The vorticity at which a superconducting ring nucleates in a non-uniform field

The linearized Ginzburg–Landau operator H = (−i∇ − A)² + 4r² acts on the continuum ring 1/3 < r < 1, with ∂ψ/∂r = 0 at r = 1/3 and ∂ψ/∂r = −2ψ at r = 1. The field is B = 10 − 4r², in the hole too, plus a line of 2/3 flux quanta at the centre, so A_φ = (2/3)/r + 5r − r³. Which angular factor e^(imφ) has the lowest level E, and what is E?

Bounds are rounded outwards (lower ones down, upper ones up). Gaps come from the printed numbers.

The enclosed flux is Φ = 2/3 + 5r² − r⁴ quanta, and sector m has the potential (m − Φ)²/r² + 4r². Since 98/81 ≤ Φ ≤ 14/3, any m < 1 or m > 5 has a higher potential everywhere than the nearer of those two, and can't be lowest. Put r = 1/3 + (2/3)x and call the radial function f(x). For f > 0 obeying the boundary conditions, a sector's lowest level lies within the range of Hf/f (Barta). When its numerator and denominator are expanded in x^j(1 − x)^(n − j), with n the larger degree, Hf/f is a weighted mean of the ratios of their coefficients. Numerical solutions suggest separating the sectors at 8.

m = 2: Hf = [−(6561 + 26244x + 26244x²)f″ − (13122 + 26244x)f′ + (17680 − 77696x + 69568x² + 272512x³ + 82240x⁴ − 61952x⁵ − 15872x⁶ + 4096x⁷ + 1024x⁸)f]/(2916 + 11664x + 11664x²), with f′(1) = −(4/3)f(1) and f′(0) = 0.
  f = 7 − 3x² − 13x³ + 21x⁴ − 11x⁵ + 2x⁶, f′ = −6x − 39x² + 84x³ − 55x⁴ + 12x⁵,
  Hf/f = (81563 + 102041x + 827141x² − 645468x³ − 483975x⁴ + 751658x⁵ − 1719552x⁶ + 1973760x⁷ − 135648x⁸ − 733280x⁹ + 228160x¹⁰ + 61696x¹¹ − 27648x¹² − 1536x¹³ + 1024x¹⁴)/(10206 + 40824x + 36450x² − 36450x³ − 62694x⁴ + 30618x⁵ + 61236x⁶ − 52488x⁷ + 11664x⁸).
The ratios are 81563/10206 ≈ 7.992, 1243923/183708 ≈ 6.771, 9575907/1495908 ≈ 6.401, 46928354/7300206 ≈ 6.428, 157835472/23833926 ≈ 6.622, 378630629/55039500 ≈ 6.879, 662459526/92733174 ≈ 7.144, 854317836/115937244 ≈ 7.369, 813145851/108307530 ≈ 7.508, 567859437/75457332 ≈ 7.526, 287348391/38736144 ≈ 7.418, 103118994/14269446 ≈ 7.227, 25213194/3582306 ≈ 7.038, 3839643/551124 ≈ 6.967, 279936/39366 ≈ 7.111, all below 8.

m = 1: Hf = [−(6561 + 26244x + 26244x²)f″ − (13122 + 26244x)f′ + (2452 + 33760x + 170656x² + 251776x³ + 71872x⁴ − 61952x⁵ − 15872x⁶ + 4096x⁷ + 1024x⁸)f]/(2916 + 11664x + 11664x²).
  f = 8 − 13x² + 10x³ − 2x⁴, f′ = −26x + 30x² − 8x³,
  Hf/f = (95101 + 449968x + 443612x² − 13640x³ − 235524x⁴ − 1064832x⁵ + 557568x⁶ + 526656x⁷ − 274368x⁸ − 44032x⁹ + 29696x¹⁰ + 1024x¹¹ − 1024x¹²)/(11664 + 46656x + 27702x² − 61236x³ − 20412x⁴ + 46656x⁵ − 11664x⁶).
The ratios are 95101/11664 ≈ 8.15, 1591180/186624 ≈ 8.53, 11669926/1310742 ≈ 8.90, 50092940/5347944 ≈ 9.37, 140923971/14146974 ≈ 9.96, 273602808/25637472 ≈ 10.67, 374280372/32749596 ≈ 11.43, 361598040/29824848 ≈ 12.12, 243970947/19301004 ≈ 12.64, 112072572/8701344 ≈ 12.88, 33421734/2611278 ≈ 12.80, 5875740/472392 ≈ 12.44, 470205/39366 ≈ 11.94, all above 8.

m = 3: Hf = [−(6561 + 26244x + 26244x²)f″ − (13122 + 26244x)f′ + (85396 − 189152x − 31520x² + 293248x³ + 92608x⁴ − 61952x⁵ − 15872x⁶ + 4096x⁷ + 1024x⁸)f]/(2916 + 11664x + 11664x²).
  f = 23 + 105x² − 359x³ + 647x⁴ − 952x⁵ + 1078x⁶ − 800x⁷ + 337x⁸ − 61x⁹, f′ = 210x − 1077x² + 2588x³ − 4760x⁴ + 6468x⁵ − 5600x⁶ + 2696x⁷ − 549x⁸,
  Hf/f = (293149 + 757519x + 8470753x² − 35887884x³ + 100131508x⁴ − 125771884x⁵ − 15597920x⁶ + 217392924x⁷ − 248049217x⁸ + 139968968x⁹ − 43252384x¹⁰ − 11365360x¹¹ + 21267744x¹² − 5194336x¹³ − 1871360x¹⁴ + 764672x¹⁵ + 47616x¹⁶ − 31232x¹⁷)/(33534 + 134136x + 287226x² + 88938x³ − 538002x⁴ + 291600x⁵ − 207036x⁶ − 431568x⁷ + 2112642x⁸ − 2789154x⁹ + 1609632x¹⁰ − 355752x¹¹).
The ratios are 293149/33534 ≈ 8.74, 5741052/704214 ≈ 8.15, 60459321/6994026 ≈ 8.64, 381417011/43296768 ≈ 8.81, 1609035457/185792940 ≈ 8.66, 4957023483/583714674 ≈ 8.49, 11721640181/1386687762 ≈ 8.45, 21663756027/2540565000 ≈ 8.53, 31333252710/3631237938 ≈ 8.63, 35342420634/4071498534 ≈ 8.68, 31010157207/3583196838 ≈ 8.65, 21146614029/2464049160 ≈ 8.58, 11176509357/1309808880 ≈ 8.53, 4517788203/527701230 ≈ 8.56, 1346861763/155806254 ≈ 8.64, 275752269/31807728 ≈ 8.67, 34408071/4015332 ≈ 8.57, 2073276/236196 ≈ 8.78, all above 8.

m = 4: Hf = [−(6561 + 26244x + 26244x²)f″ − (13122 + 26244x)f′ + (205600 − 300608x − 132608x² + 313984x³ + 102976x⁴ − 61952x⁵ − 15872x⁶ + 4096x⁷ + 1024x⁸)f]/(2916 + 11664x + 11664x²).
  f = 2 + 23x² − 46x³ + 32x⁴ − 8x⁵, f′ = 46x − 138x² + 128x³ − 40x⁴,
  Hf/f = (54697 − 300608x + 4291946x² − 7793076x³ + 4425064x⁴ + 3591120x⁵ − 6972576x⁶ + 2477376x⁷ + 1635072x⁸ − 990976x⁹ − 88576x¹⁰ + 105472x¹¹ − 4096x¹³)/(2916 + 11664x + 45198x² + 67068x³ − 87480x⁴ − 93312x⁵ + 139968x⁶ − 46656x⁷).
The ratios are 54697/2916 ≈ 18.76, 410453/49572 ≈ 8.28, 4951016/412614 ≈ 12.00, 35221544/2168046 ≈ 16.25, 135525929/7720110 ≈ 17.55, 322493445/19121670 ≈ 16.87, 518010264/33449436 ≈ 15.49, 588357432/41719212 ≈ 14.10, 480073419/37184832 ≈ 12.91, 279344943/23502960 ≈ 11.89, 113125248/10297854 ≈ 10.99, 30629664/2978694 ≈ 10.28, 5151843/511758 ≈ 10.07, 430839/39366 ≈ 10.94, all above 8.

m = 5: Hf = [−(6561 + 26244x + 26244x²)f″ − (13122 + 26244x)f′ + (378292 − 412064x − 233696x² + 334720x³ + 113344x⁴ − 61952x⁵ − 15872x⁶ + 4096x⁷ + 1024x⁸)f]/(2916 + 11664x + 11664x²).
  f = 2 + 7x² − 6x³, f′ = 14x − 18x²,
  Hf/f = (332365 − 569528x + 1313400x² − 1533792x³ + 531600x⁴ + 1810656x⁵ − 623328x⁶ − 552768x⁷ + 131328x⁸ + 61952x⁹ − 8704x¹⁰ − 3072x¹¹)/(2916 + 11664x + 21870x² + 32076x³ + 5832x⁴ − 34992x⁵).
The ratios are 332365/2916 ≈ 113.98, 3086487/43740 ≈ 70.56, 13898195/298890 ≈ 46.50, 39498273/1234926 ≈ 31.98, 76880754/3411720 ≈ 22.53, 106863030/6537672 ≈ 16.35, 111031830/8750916 ≈ 12.69, 90298962/8091900 ≈ 11.16, 57436209/5018436 ≈ 11.45, 26217027/1968300 ≈ 13.32, 7277607/433026 ≈ 16.81, 890109/39366 ≈ 22.61, all above 8.

So the ground state has m = 2. Polynomials fitted to flatten Hf/f about the numerical energies, checked exactly, for it and for m = 3, which lies about 1.53 higher:
degree | E ≥ | E ≤ | m = 3 level ≥ | ≤ | E's gap/splitting | seconds
3 | 5.8 | 11.2 | 3 | 25 | 3.5 | 0.02
4 | 5.6 | 9.6 | 4.5 | 13.3 | 2.6 | 0.02
6 | 6.92 | 7.26 | 8.0 | 9.3 | 0.22 | 0.02
8 | 7.052 | 7.101 | 8.48 | 8.73 | 0.032 | 0.03
11 | 7.0749 | 7.0768 | 8.596 | 8.608 | 0.0012 | 0.03
15 | 7.075820 | 7.075839 | 8.60212 | 8.60227 | 1.2e-5 | 0.07
20 | 7.075829196 | 7.075829245 | 8.60219614 | 8.60219660 | 3.2e-8 | 0.08

The candidate sectors' lowest levels are about 10.627 (m = 1), 7.076 (m = 2), 8.602 (m = 3), 12.533 (m = 4) and 17.865 (m = 5). The commutator bound H ≥ B + 4r² would claim 10, which is false here: it omits a boundary term.

The lowest sector as B is scaled, with the flux line fixed:
factor | m | lower | upper
0.3 | 1 | 5.1816 | 5.1817
0.55 | 1 | 6.2695 | 6.2696
0.85 | 2 | 6.5007 | 6.5008
1 | 2 | 7.0758 | 7.0759
1.1 | 2 | 7.6173 | 7.6174